Weighted clusters for the spin-1 bilinear-biquadratic model on the frustrated bilayer square lattice, J = (1, 1, 1), b = 1.5

Spins 1 sit on the infinite frustrated bilayer square lattice. Its 2D cell has two sites (A1, A2), and A1(1,0) is A1 shifted by (1,0) cells. Each cell's nine bonds form three symmetry classes:
class 1, J₁ = 1: A1–A1(1,0), A1–A1(0,1), A2–A2(1,0), A2–A2(0,1) (in a layer, making separate nets)
class 2, J₂ = 1: A1–A2 (rungs, making dimers)
class 3, J₃ = 1: A1–A2(1,0), A1–A2(−1,0), A1–A2(0,1), A1–A2(0,−1) (diagonals between the layers, making separate nets)
H = Σ J [Sᵢ·Sⱼ + b (Sᵢ·Sⱼ)²] counts each bond once, with b = 1.5 and ħ = 1. Bound the ground-state energy per site, e.

Bounds are rounded outwards (lower ones down, upper ones up), and a tiny safety margin can shift even round values. Gaps and percentages come from the printed numbers.

Let c₁, c₂, c₃ be the means of ⟨S·S⟩ over each class and q₁, q₂, q₃ those of ⟨(S·S)²⟩ over each class. Then e = 2c₁ + 0.5 c₂ + 2c₃ + 3q₁ + 0.75 q₂ + 3q₃. One bond has S·S = −2, −1, 1 at total spin 0, 1, 2, with levels 4, 0.5, 2.5. Term by term, e ≥ (9/2) × 0.5 = 2.2500.

Any state bounds e from above. These repeat a unit along the given cell vectors, perhaps with commuting or disjoint gates on top, so that interval arithmetic can evaluate them on the infinite lattice.
optimized unit | repeated by | e ≤
four unentangled spins | (1,1) (1,−1) | 7.125 + 10⁻⁶
one 8-site cluster | (2,0) (0,2) | 6.7217
one 8-site cluster joined by two 3-site and one 2-site gate | (2,0) (0,2) | 6.6788

For Anderson's cluster bound, spread one cell's total couplings, 4 for c₁, 1 for c₂, 4 for c₃, 6 for q₁, 1.5 for q₂ and 6 for q₃, over the matching terms in a cluster, to make an operator W. Averaged over its symmetry copies, ⟨W⟩ = 2e in the ground state, so e ≥ λ/2 for its lowest eigenvalue λ. The weights can be tuned, and other terms added with weights that cancel over equivalent places, since neither changes that average. These are six of 41 clusters tried with tuned weights, each the best trade-off of bound and simplicity in its size range, except V, picked as a weaker contrast:
I, a tetrahedron: A1, A2, A1(1,0), A2(1,0)
II, A1 with four of its nine neighbours: A1, A1(−1,0), A2, A2(−1,0), A1(1,0)
III, a class-1 square with three of its 20 neighbours: A1, A1(1,0), A1(1,1), A1(0,1), A2(0,1), A2, A2(1,1)
IV, A1 with seven of its nine neighbours: A1, A1(−1,0), A2, A2(−1,0), A1(0,1), A1(0,−1), A2(0,1), A2(0,−1)
V, a class-1 square with four of its 20 neighbours: A1, A1(1,0), A1(1,1), A1(0,1), A2, A2(1,0), A2(0,1), A2(1,1)
VI, a class-2 bond with its eight neighbours: A1, A2, A1(1,0), A1(−1,0), A1(0,1), A1(0,−1), A2(1,0), A2(−1,0), A2(0,1), A2(0,−1)

The table has certified lower bounds on e, with the number of free weights in brackets. The gap is from a row's best bound to the best trial state's energy, relative to 2.3212, that state's depth below the infinite-temperature energy 9.
cluster | sites | bonds by class | equal weights | tuned weights | added pair terms | added four-site terms | gap | seconds
I | 4 | 2+2+2 | 5.0292 | none free | none free | none free | 71% | <0.1
II | 5 | 3+2+3 | 5.0247 | 5.3807 (10) | none free | 5.3807 (11) | 56% | <0.1
III | 7 | 6+3+6 | 5.5374 | 5.8663 (10) | 5.8960 (16) | 5.9250 (47) | 32% | 0.9
IV | 8 | 6+4+6 | 5.4354 | 6.0059 (8) | none free | 6.0059 (18) | 29% | 0.9
V | 8 | 8+4+8 | 5.9662 | none free | none free | none free | 31% | 0.2
VI | 10 | 8+5+8 | 5.5517 | 6.1676 (2) | none free | not run | 22% | 5
On VI, tuned weights close 55% of the gap from 5.5517 and added pair terms none.

Number the sites of VI from 1 to 10. Each row's terms share its weight evenly.
for | terms | equal weight | mean in a ground state of that W | tuned weight
c₁ | 1–3, 1–4, 1–5, 1–6, 2–7, 2–8, 2–9, 2–10 | 4 | −0.272 | 4
c₂ | 1–2 | 0.2 | 0.179 | 0.86
c₂ | 3–7, 4–8, 5–9, 6–10 | 0.8 | −1.000 | 0.14
c₃ | 1–7, 1–8, 1–9, 1–10, 2–3, 2–4, 2–5, 2–6 | 4 | −0.272 | 4
q₁ | 1–3, 1–4, 1–5, 1–6, 2–7, 2–8, 2–9, 2–10 | 6 | 1.025 | 6
q₂ | 1–2 | 0.3 | 1.821 | 0.85
q₂ | 3–7, 4–8, 5–9, 6–10 | 1.2 | 1.000 | 0.65
q₃ | 1–7, 1–8, 1–9, 1–10, 2–3, 2–4, 2–5, 2–6 | 6 | 1.025 | 6
Equal weights let q₂ be 1.000 on 3–7 but 1.821 on the equivalent 1–2. Tuning gives these two terms the weights 0.16 and 0.85, and both means become 1.434 in a mixture of the tuned W's lowest states. For total Sᶻ = 0, 1, 2, 3, 4, W's lowest levels are 12.3307, 12.3398, 12.4452, 12.4452, 12.6538, and no other sector goes below the least of them. With these rounded weights, interval Cholesky factorization proves W ≥ 12.3306, so e ≥ 6.1653. The table's 6.1676 comes from a separate certificate, with the weights tuned to seven decimals.

The best lower bound is the table's entry for VI with tuned weights, whose certificate isn't printed. So 6.1676 ≤ e ≤ 6.6788, which is 0.4462 to 0.9574 below the unentangled state's 7.125. Diagonalizing 12 sites with periods (2,−2) (1,2) gives an uncertified 6.6803, which the upper bound rules out for the infinite lattice.
uncertified mean | optimum of cluster VI | best trial state | difference × coefficient in e
c₁ | −0.1984 | −0.0914 | 0.2140
c₂ | −0.4337 | −0.4232 | 0.0053
c₃ | −0.1984 | −0.0992 | 0.1984
q₁ | 1.0171 | 1.0345 | 0.0522
q₂ | 1.4337 | 1.4229 | −0.0081
q₃ | 1.0171 | 1.0336 | 0.0495
The last column adds up to 0.5113, which differs from cluster VI's gap of 0.5112 owing to rounding.

Retuning cluster IV, without added terms, at other values of b gives these bounds, beside some of its uncertified means:
b | e ≥ | q₁ | q₂ | q₃
0 | −4.1667 | 2.18 | 1.00 | 2.18
0.5 | 0.3370 | 2.04 | 1.05 | 2.04
1 | 3.4999 | 1.19 | 1.25 | 1.19
2 | 8.4366 | 1.03 | 1.44 | 1.03
2.5 | 10.8493 | 1.02 | 1.44 | 1.02
3.5 | 15.6515 | 1.02 | 1.45 | 1.02
Used as a trial state at another b, the original ground state has energy e + (2q₁ + 0.5 q₂ + 2q₃)(b − 1.5), which can't be below that row's bound. Since e ≤ 6.6788, b = 0.5 gives 2q₁ + 0.5 q₂ + 2q₃ ≤ (0.3370 − 6.6788)/(−1) ≤ 6.342.